Rydberg blockade on a 9×7 array, at detuning Δ = 1

63 atoms sit on a square grid of spacing 1:
  1  2  3  4  5  6  7
  8  9 10 11 12 13 14
 15 16 17 18 19 20 21
 22 23 24 25 26 27 28
 29 30 31 32 33 34 35
 36 37 38 39 40 41 42
 43 44 45 46 47 48 49
 50 51 52 53 54 55 56
 57 58 59 60 61 62 63
A radius of 1.2 blockades 110 pairs. No such pair may be doubly excited. In units of half the Rabi frequency, H = −Σ σˣᵢ − Δk on the allowed configurations, where k counts excited atoms and Δ = 1. Bound the lowest energy E₀.

Bounds, including those on Hψ/ψ, ⟨k⟩ and the cliques' levels, are rounded outwards (lower ones down, upper ones up). Widths come from the printed bounds.

Keeping the blockade only inside the cliques {1,2}, {3,10}, {4,5}, {6,7}, {8,15}, {9,16}, {11,12}, {13,20}, {14,21}, {17,18}, {19,26}, {22,29}, {23,30}, {24,25}, {27,34}, {28,35}, {31,38}, {32,33}, {36,37}, {39,40}, {41,42}, {43,50}, {44,51}, {45,52}, {46,53}, {47,54}, {48,49}, {55,62}, {56,63}, {57,58}, {59}, {60,61} enlarges the space, which can only lower the energy. Each clique is then a superatom whose drive grows as √size, with lowest level −(1 + √(1 + 4×2))/2 = −2 and −(1 + √(1 + 4×1))/2 > −1.619, so E₀ ≥ −31×2 − 1.619 = −63.619. Keeping it inside the larger parts {1…21}, {22…42} and {43…63}, with 10,897, 10,897 and 10,897 states, certified diagonalization gives E₀ ≥ −17.853 − 17.853 − 17.853 = −53.559.

Off-diagonal elements are ≤ 0, so E₀ ≥ min Hψ/ψ for any ψ > 0 (Barta). The N(k) configurations with k excitations leave at most F(k) atoms free to be excited. Take ψ = 1.01ᵏ. Then Hψ/ψ (last column) is lowest for an excited set that leaves the most free:
k | N | F | −k/1.01 − k − 1.01F ≥
0 | 1 | 63 | −63.63
1 | 63 | 60 | −62.6
2 | 1843 | 57 | −61.56
3 | 33,287 | 55 | −61.53
4 | 416,356 | 53 | −61.5
5 | 3,835,225 | 50 | −60.46
6 | 27,014,172 | 48 | −60.43
7 | 149,162,199 | 46 | −60.4
8 | 656,834,497 | 44 | −60.37
9 | 2,335,021,719 | 42 | −60.34
10 | 6,760,785,381 | 40 | −60.31
11 | 16,045,846,581 | 38 | −60.28
12 | 31,363,096,002 | 36 | −60.25
13 | 50,658,158,666 | 34 | −60.22
14 | 67,787,601,876 | 32 | −60.19
15 | 75,294,755,876 | 30 | −60.16
16 | 69,535,036,249 | 28 | −60.13
17 | 53,476,476,909 | 26 | −60.1
18 | 34,311,759,101 | 24 | −60.07
19 | 18,411,092,067 | 22 | −60.04
20 | 8,288,601,597 | 20 | −60.01
21 | 3,144,677,285 | 18 | −59.98
22 | 1,011,463,420 | 16 | −59.95
23 | 277,936,285 | 15 | −60.93
24 | 65,859,461 | 13 | −60.9
25 | 13,593,480 | 11 | −60.87
26 | 2,463,545 | 9 | −60.84
27 | 392,227 | 7 | −60.81
28 | 54,046 | 6 | −61.79
29 | 6196 | 4 | −61.76
30 | 549 | 2 | −61.73
31 | 33 | 1 | −62.71
32 | 1 | 0 | −63.69
So this ψ gives E₀ ≥ −63.69. From above, ψ = 2.5ᵏ weights the rows by N×6.25ᵏ, mostly k = 21 (2.1%), k = 22 (4.2%), k = 23 (7.1%), k = 24 (10.6%), k = 25 (13.6%), k = 26 (15.4%), k = 27 (15.4%), k = 28 (13.2%), k = 29 (9.5%), k = 30 (5.3%) and k = 31 (2.0%). The unrounded weights give ⟨k⟩ ≥ 26.118, so E₀ ≤ −(1 + 2/2.5)⟨k⟩ ≤ −47.01.

Now let ψ be any function of k. Barta gives E₀ ≥ −60.22 if every ratio r(k) = ψ(k+1)/ψ(k) has F(k)r(k) ≤ 60.22 − k − k/r(k−1). Rounding each down:
  r(0) = 60.22/63 → 0.9558
  r(1) = (60.22 − 1 − 1/0.9558)/60 → 0.9695
  r(2) = (60.22 − 2 − 2/0.9695)/57 → 0.9852
  r(3) = (60.22 − 3 − 3/0.9852)/55 → 0.9849
  then 0.9841, 1.0027, 1.0049, 1.0055, 1.0059, 1.0064, 1.007, 1.0078, 1.0086, 1.0097, 1.011, 1.0127, 1.015, 1.0181, 1.0225, 1.029, 1.0391, 1.0561, 1.0867, 1.0703, 1.0612, 1.0601, 1.0771, 1.1646, 1.3629, 2.4854, 9.0747, 25.8039
and finally 60.22 − 32 − 32/25.8039 ≈ 27 ≥ 0. This is a tridiagonal eigenproblem with squared off-diagonals (k+1)F(k) = 63, 120, 171, 220, 265, 300, 336, 368, 396, 420, 440, 456, 468, 476, 480, 480, 476, 468, 456, 440, 420, 396, 368, 360, 325, 286, 243, 196, 174, 120, 62, 32. Rayleigh's upper bound replaces F(k) by its mean (k+1)N(k+1)/N(k), giving 63, 117, 163, 200, 230, 254, 271, 282, 288, 290, 287, 281, 273, 262, 250, 236, 222, 208, 194, 180, 167, 156, 145, 136, 129, 123, 116, 108, 96.4, 79.7, 57.8, 31.0.

Barta's and Rayleigh's bounds, each optimized separately, with parameters counted after symmetry and widths relative to the 15.06 that driving provably gains below −32:
  ψ(k), from the two tridiagonal eigenvalues (32 parameters, 0.3 s): [−60.22, −47.06], 87%
The larger parts do better from below, and narrow that to [−53.559, −47.06], 43%.

Elsewhere ψ(k) gives [−13.75, −12.90] at Δ = −4, [−42.43, −32.64] at Δ = 0, [−83.17, −75.02] at Δ = 2 and [−641.60, −641.54] at Δ = 20. For large Δ the ends approach −32Δ − 32/Δ and −32Δ − 31.0/Δ.